One electron in S₂O₂⁴⁷⁺, with neighbouring nuclei 1.2 bohr apart

Nuclei of charges 8, 16, 16 and 8 are fixed in that order on a line, 1.2 bohr apart. In atomic units and in the continuum, an electron has h = −∇²/2 − Σ Zₖ/rₖ. Bound its lowest level E.

Final and intermediate bounds are rounded outwards (lower ones down, upper ones up), with their coefficients rounded in the safe direction. Gaps come from the printed bounds.

1. The united atom. With kinetic shares 1/6, 1/3, 1/3, 1/6, h is an average of atoms of charge 48, so E ≥ −48²/2 = −1152.

2. A ball around each nucleus. For any vector field F, −∇² ≥ div F − F². Take F outward, of size Z(1 − x²) with x = r/a, in disjoint balls of radius a, and zero outside. In a ball that leaves the potential −W, with W ≤ Z²(1 − x²)²/2 + 2Zx/a + Σ Zₖ/(dₖ − ax), summed over the other nuclei at distances dₖ. That sum is convex, so it lies below its chord. The resulting quartic is convex for x ≥ 0.6, and below that x² − x⁴/2 ≥ 0.82x². Outside the balls the attraction is harmonic, so it peaks on a surface, where it's below W. Hence E ≥ −max W.
Nuclei 1 and 4, a = 0.6: the chord runs from 16/1.2 + 16/2.4 + 8/3.6 ≤ 22.23 to 16/0.6 + 16/1.8 + 8/3 ≤ 38.23, so
W ≤ 54.23 + 42.67x − 64x² + 32x⁴ ≤ max(54.23 + 42.67²/(4·52.48), 64.9) = 64.9.
Nuclei 2 and 3, a = 0.6: the chord runs from 24/1.2 + 8/2.4 ≤ 23.34 to 24/0.6 + 8/1.8 ≤ 44.45, so
W ≤ 151.34 + 74.45x − 256x² + 128x⁴ ≤ max(151.34 + 74.45²/(4·209.92), 97.79) ≤ 158.0.
So E ≥ −158.

3. A trial state. Put e^(−s) at nucleus 2, with s = 16r. Its kinetic energy is (1/2)·16², and its potential is 16·v(s), with v = 1/s − (1/s + 1)e^(−2s).
Charge 16 at the centre: v = 1.
Charge 24 at distance 1.2: s = 19.2 and v ≥ 0.052083.
Charge 8 at distance 2.4: s = 38.4 and v ≥ 0.026041.
So E ≤ (1/2)·16² − 16·(16 + 24·0.052083 + 8·0.026041) ≤ −151.3.

Result: −158 ≤ E ≤ −151.3. Relative to the trial state's total binding, 151.3, the gaps are 661% (united atom) and 4.4% (balls). The nuclei repel by 512/1.2 + 256/2.4 + 64/3.6 ≥ 551.1, so the total is at least 393.1, above the −128 of separated nuclei.

Second case. Nuclei of charges 8, 16, 16 and 8 are fixed in that order on a line, 1.65 bohr apart.

1. The united atom. As in the last case.

2. A ball around each nucleus.
Nuclei 1 and 4, a = 0.825: the chord runs from 16/1.65 + 16/3.3 + 8/4.95 ≤ 16.17 to 16/0.825 + 16/2.475 + 8/4.125 ≤ 27.80, so
W ≤ 48.17 + 31.03x − 64x² + 32x⁴ ≤ max(48.17 + 31.03²/(4·52.48), 47.2) ≤ 52.8.
Nuclei 2 and 3, a = 0.825: the chord runs from 24/1.65 + 8/3.3 ≤ 16.97 to 24/0.825 + 8/2.475 ≤ 32.33, so
W ≤ 144.97 + 54.15x − 256x² + 128x⁴ ≤ max(144.97 + 54.15²/(4·209.92), 71.12) ≤ 148.5.
So E ≥ −148.5.

3. A trial state. Put e^(−s) at nucleus 2, with s = 16r. Its kinetic energy is (1/2)·16², and its potential is 16·v(s), with v = 1/s − (1/s + 1)e^(−2s).
Charge 16 at the centre: v = 1.
Charge 24 at distance 1.65: s = 26.4 and v ≥ 0.037878.
Charge 8 at distance 3.3: s = 52.8 and v ≥ 0.018939.
So E ≤ (1/2)·16² − 16·(16 + 24·0.037878 + 8·0.018939) ≤ −144.9.

Result: −148.5 ≤ E ≤ −144.9. Relative to the trial state's total binding, 144.9, the gaps are 695% (united atom) and 2.5% (balls). The nuclei repel by 512/1.65 + 256/3.3 + 64/4.95 ≥ 400.8, so the total is at least 252.3, above the −128 of separated nuclei.

Third case. Nuclei of charges 8, 16, 16 and 8 are fixed in that order on a line, 2 bohr apart.

1. The united atom. As in the last case.

2. A ball around each nucleus.
Nuclei 1 and 4, a = 1: the chord runs from 16/2 + 16/4 + 8/6 ≤ 13.34 to 16 + 16/3 + 8/5 ≤ 22.94, so
W ≤ 45.34 + 25.6x − 64x² + 32x⁴ ≤ max(45.34 + 25.6²/(4·52.48), 38.94) ≤ 48.5.
Nuclei 2 and 3, a = 1: the chord runs from 24/2 + 8/4 = 14 to 24 + 8/3 ≤ 26.67, so
W ≤ 142 + 44.67x − 256x² + 128x⁴ ≤ max(142 + 44.67²/(4·209.92), 58.67) ≤ 144.4.
So E ≥ −144.4.

3. A trial state. Put e^(−s) at nucleus 2, with s = 16r. Its kinetic energy is (1/2)·16², and its potential is 16·v(s), with v = 1/s − (1/s + 1)e^(−2s).
Charge 16 at the centre: v = 1.
Charge 24 at distance 2: s = 32 and v ≥ 0.031249.
Charge 8 at distance 4: s = 64 and v ≥ 0.015624.
So E ≤ (1/2)·16² − 16·(16 + 24·0.031249 + 8·0.015624) ≤ −141.9.

Result: −144.4 ≤ E ≤ −141.9. Relative to the trial state's total binding, 141.9, the gaps are 712% (united atom) and 1.8% (balls). A Gaussian basis gives −142.0 (uncertified), 2.4 above the lower bound and 0.1 below the upper. The nuclei repel by 512/2 + 256/4 + 64/6 ≥ 330.6, so the total is at least 186.2, above the −128 of separated nuclei.